Ising model on the stretched triangular lattice, with J₁, J₂, J₃, J₄ and J₇

The infinite stretched triangular lattice consists of the integer points (x, y) with x + y even, with metric R² = x² + 5y². Each site has a spin σ = ±1, and H = Σ J σᵢσⱼ, counting each pair once, with couplings labelled by symmetry class.

class | R² | example | pairs per site
1 | 4 | (0,0) to (2,0) | 1
2 | 6 | (0,0) to (1,1) | 2
3 | 14 | (0,0) to (3,1) | 2
4 | 16 | (0,0) to (4,0) | 1
7 | 30 | (0,0) to (5,1) | 2

Bound the ground-state energy per site, E₀, for (J₁, J₂, J₃, J₄, J₇) = (4, −1, 1, 1, −1), (4, −1, 2, 1, 1), (4, 3, 1, 2, −1), (20, 16, 3, 5, 1) and (3, 1, 1, 1, 1).

With spatial averages C = ⟨σᵢσⱼ⟩, the energy per site is E = J₁C₁ + 2J₂C₂ + 2J₃C₃ + J₄C₄ + 2J₇C₇. An inequality that holds in every state of a small cluster can be averaged over all the cluster's symmetry images. That makes it a linear constraint on these moments in any configuration, periodic or not. Below, a, b, c, … are the values on a cluster's sites, in order, and brackets give the classes of their pairs. Each step adds a constraint that the last optimum violates, and minimizes E again. The steps were picked from a wider search, with the final certificate known.

For (4, −1, 1, 1, −1), E = 4C₁ − 2C₂ + 2C₃ + C₄ − 2C₇. Term by term, E ≥ −11 at the moments (C₁, C₂, C₃, C₄, C₇) = (−1, 1, −1, −1, 1).
On the triangle a (−4,0), b (0,0), c (1,1) [bc in class 2; ab in 4; ac in 7], ⟨(a+b−c)²⟩ = 3 − 2C₂ + 2C₄ − 2C₇ ≥ 1, as the sum is odd, so L₁ = 1 − C₂ + C₄ − C₇ ≥ 0. It was −2 at the last optimum; now linear programming gives E ≥ −9 at (−1, 1, −1, 1, 1).
On the triangle a (0,0), b (2,0), c (1,1) [ab in 1; ac, bc in 2], (a+b−c)² ≥ 1 gives L₂ = 1 + C₁ − 2C₂ ≥ 0. It was −2; now E ≥ −8 at (−1, 0, −1, 0, 1).
On (−2,0), (0,0), (1,1) [ab in 1; bc in 2; ac in 3], (a+b+c)² ≥ 1 gives L₃ = 1 + C₁ + C₂ + C₃ ≥ 0. It was −1; now E ≥ −6 at (−1, 0, 0, 0, 1).
On (0,0), (2,0), (−3,1) [ab in 1; ac in 3; bc in 7], (a+b−c)² ≥ 1 gives L₄ = 1 + C₁ − C₃ − C₇ ≥ 0. It was −1; now E ≥ −29/5 at (−3/5, 1/5, −3/5, 1/5, 1).
The certificate is E + 29/5 = L₁ + (8/5)L₂ + (11/5)L₃ + (1/5)L₄ + (4/5)(1 − C₇), in which no term is negative. From above, a search of periodic cells suggests σ = +1 only where x ≡ 0, 1 mod 5 (5-site cell). Per cell 4 of 5, 4 of 10, 8 of 10, 2 of 5 and 0 of 10 pairs are antiparallel, which matches the optimum, so E₀ = −29/5.
Relative to the ordering energy (a uniformly random configuration’s energy minus this one’s), 29/5, the gap went 90%, 55%, 38%, 3.4%, 0, and dropping one constraint reopens it to 21% (L₁), 55% (L₂), 38% (L₃) or 3.4% (L₄). For general couplings the multipliers are J₄ on L₁, (J₁ − 4J₂ + 2J₃ − 2J₄)/5 on L₂, (2J₁ + 2J₂ + 4J₃ + J₄)/5 on L₃, (2J₁ + 2J₂ − 6J₃ + J₄)/5 on L₄ and (6J₃ − 2J₁ − 2J₂ − 6J₄ − 10J₇)/5 on (1 − C₇). Varying J₂ alone, the proof holds for −3/2 ≤ J₂ ≤ 1.

For (4, −1, 2, 1, 1), E = 4C₁ − 2C₂ + 4C₃ + C₄ + 2C₇. With L₁ to L₄, E ≥ −9 at (−1/3, 1/3, −1, −1, −1).
On the sites of L₄, (a+b+c)² ≥ 1 gives L₅ = 1 + C₁ + C₃ + C₇ ≥ 0. It was −4/3; now E ≥ −17/3 at (−1/3, 1/3, −1, −1/3, 1/3).
The certificate is E + 17/3 = L₁ + (2/3)L₂ + (1/3)L₃ + 3L₅ + (2/3)(1 + C₃). Take σ = −1 only where x ≡ 0, 1, 2 mod 6 (6-site cell). Per cell 4 of 6, 4 of 12, 12 of 12, 4 of 6 and 4 of 12 pairs are antiparallel, which matches the optimum, so E₀ = −17/3.
Relative to the ordering energy, 17/3, the gap went 59%, 0, and dropping one constraint reopens it to 12% (L₁), 24% (L₂), 5.9% (L₃) or 59% (L₅). As C₁ = −1/3 + (1/3)L₂ + (2/3)L₃ − (2/3)(1 + C₃), any configuration within ε of E₀ has −1/3 − ε ≤ C₁ ≤ −1/3 + 2ε.

For (4, 3, 1, 2, −1), E = 4C₁ + 6C₂ + 2C₃ + 2C₄ − 2C₇. With L₁ to L₅, E ≥ −10 at (0, −1, 0, −1, 1).
On the sites of L₂, (a+b+c)² ≥ 1 gives L₆ = 1 + C₁ + 2C₂ ≥ 0. It was −1; now E ≥ −8 at (1, −1, −1, −1, 1).
On (0,0), (4,0), (1,1) [ac in 2; bc in 3; ab in 4], (a+b+c)² ≥ 1 gives L₇ = 1 + C₂ + C₃ + C₄ ≥ 0. It was −2; now E ≥ −20/3 at (−1/3, −1/3, −1/3, −1/3, 1).
On a (−2,0), b (0,0), c (2,0), d (−1,1), e (1,1) [ab, bc, de in 1; ad, bd, be, ce in 2; ae, cd in 3; ac in 4], ⟨(a+b+c+d+e)²⟩ = 5 + 6C₁ + 8C₂ + 4C₃ + 2C₄ ≥ 1, so L₈ = 2 + 3C₁ + 4C₂ + 2C₃ + C₄ ≥ 0. It was −4/3; now E ≥ −28/5 at (1/5, −3/5, 1/5, −3/5, 1).
The certificate is E + 28/5 = (4/5)L₁ + (8/5)L₆ + (2/5)L₇ + (4/5)L₈ + (6/5)(1 − C₇). Take σ = +1 only where x ≡ 0, 2 mod 5 (5-site cell). Per cell 2 of 5, 8 of 10, 4 of 10, 4 of 5 and 0 of 10 pairs are antiparallel, which matches the optimum, so E₀ = −28/5.
Relative to the ordering energy, 28/5, the gap went 79%, 43%, 19%, 0, and dropping one constraint reopens it to 7.1% (L₆), 7.1% (L₇) or 19% (L₈). Dropping just L₁ costs nothing. For general couplings the multipliers are (2J₁ − 2J₂ − 6J₃ + 4J₄)/5 on L₁, (6J₂ + 3J₄ − J₁ − 12J₃)/5 on L₆, (4J₂ + 2J₃ + 2J₄ − 4J₁)/5 on L₇, (2J₁ − 2J₂ + 4J₃ − J₄)/5 on L₈ and (2J₂ + 6J₃ − 2J₁ − 4J₄ − 10J₇)/5 on (1 − C₇). Varying J₇ alone, the proof holds for J₇ ≤ −2/5. Above −2/5 the structure is beaten by σ = −1 only where 3x − y ≡ 0, 2 mod 8 (4-site cell), with moments (0, −1/2, 1/2, −1, 1/2).

For (20, 16, 3, 5, 1), E = 20C₁ + 32C₂ + 6C₃ + 5C₄ + 2C₇. With L₁ to L₈, E ≥ −21 at (−1, 0, 1, −1, −1).
On the sites of L₁, (a+b+c)² ≥ 1 gives L₉ = 1 + C₂ + C₄ + C₇ ≥ 0. It was −1; now E ≥ −19 at (−1, 0, 2/3, −1/3, −2/3).
On (−2,0), (0,0), (2,0) [ab, bc in 1; ac in 4], (a+b+c)² ≥ 1 gives L₁₀ = 1 + 2C₁ + C₄ ≥ 0. It was −4/3; now E ≥ −18 at (−1/2, −1/4, 1/4, 0, −3/4).
On a (−2,0), b (0,0), c (2,0), d (1,1), e (3,1) [ab, bc, de in 1; bd, cd, ce in 2; ad, be in 3; ac in 4; ae in 7], ⟨(a+b+c+d+e)²⟩ = 5 + 6C₁ + 6C₂ + 4C₃ + 2C₄ + 2C₇ ≥ 1, so L₁₁ = 2 + 3C₁ + 3C₂ + 2C₃ + C₄ + C₇ ≥ 0. It was −1/2; now E ≥ −53/3 at (−1/3, −1/3, 1/3, −1/3, −1/3).
The certificate is E + 53/3 = (29/3)L₆ + (7/3)L₈ + (4/3)L₉ + (2/3)L₁₀ + (2/3)L₁₁. Take σ = −1 only where x ≡ 0, 1, 4 mod 6 (6-site cell). Per cell 4 of 6, 8 of 12, 4 of 12, 4 of 6 and 8 of 12 pairs are antiparallel, which matches the optimum, so E₀ = −53/3.
Relative to the ordering energy, 53/3, the gap went 19%, 7.5%, 1.9%, 0, and dropping one constraint reopens it to 68% (L₆), 7.5% (L₈), 7.5% (L₉), 3.0% (L₁₀) or 1.9% (L₁₁). The simpler choice of σ = −1 only where 3x − y ≡ 0, 2 mod 8 (4-site cell) has moments (0, −1/2, 1/2, −1, 1/2), so the certificate's nonzero term is L₁₁ = 1, and it lies (2/3)·1 = 2/3 above the lower bound.

For (3, 1, 1, 1, 1), E = 3C₁ + 2C₂ + 2C₃ + C₄ + 2C₇. With L₁ to L₁₁, E ≥ −14/5 at (−3/5, −1/5, 3/5, 1/5, −1).
The certificate is E + 14/5 = (6/5)L₅ + (1/5)L₆ + (2/5)L₉ + (1/5)L₁₀ + (2/5)L₁₁. Take σ = −1 only where x ≡ 0, 1, 3, 4, 7 mod 10 (10-site cell). Per cell 8 of 10, 12 of 20, 4 of 20, 4 of 10 and 20 of 20 pairs are antiparallel, which matches the optimum, so E₀ = −14/5.
Relative to the ordering energy, 14/5, dropping one constraint reopens the gap to 25% (L₅), 7.1% (L₉), 7.1% (L₁₀) or 7.1% (L₁₁). Dropping just L₆ costs nothing. As C₄ = 1/5 − (4/5)L₅ − (4/5)L₆ + (2/5)L₉ + (1/5)L₁₀ + (2/5)L₁₁, any configuration within ε of E₀ has 1/5 − 4ε ≤ C₄ ≤ 1/5 + ε.

The searches whose results were kept took 0.5 s.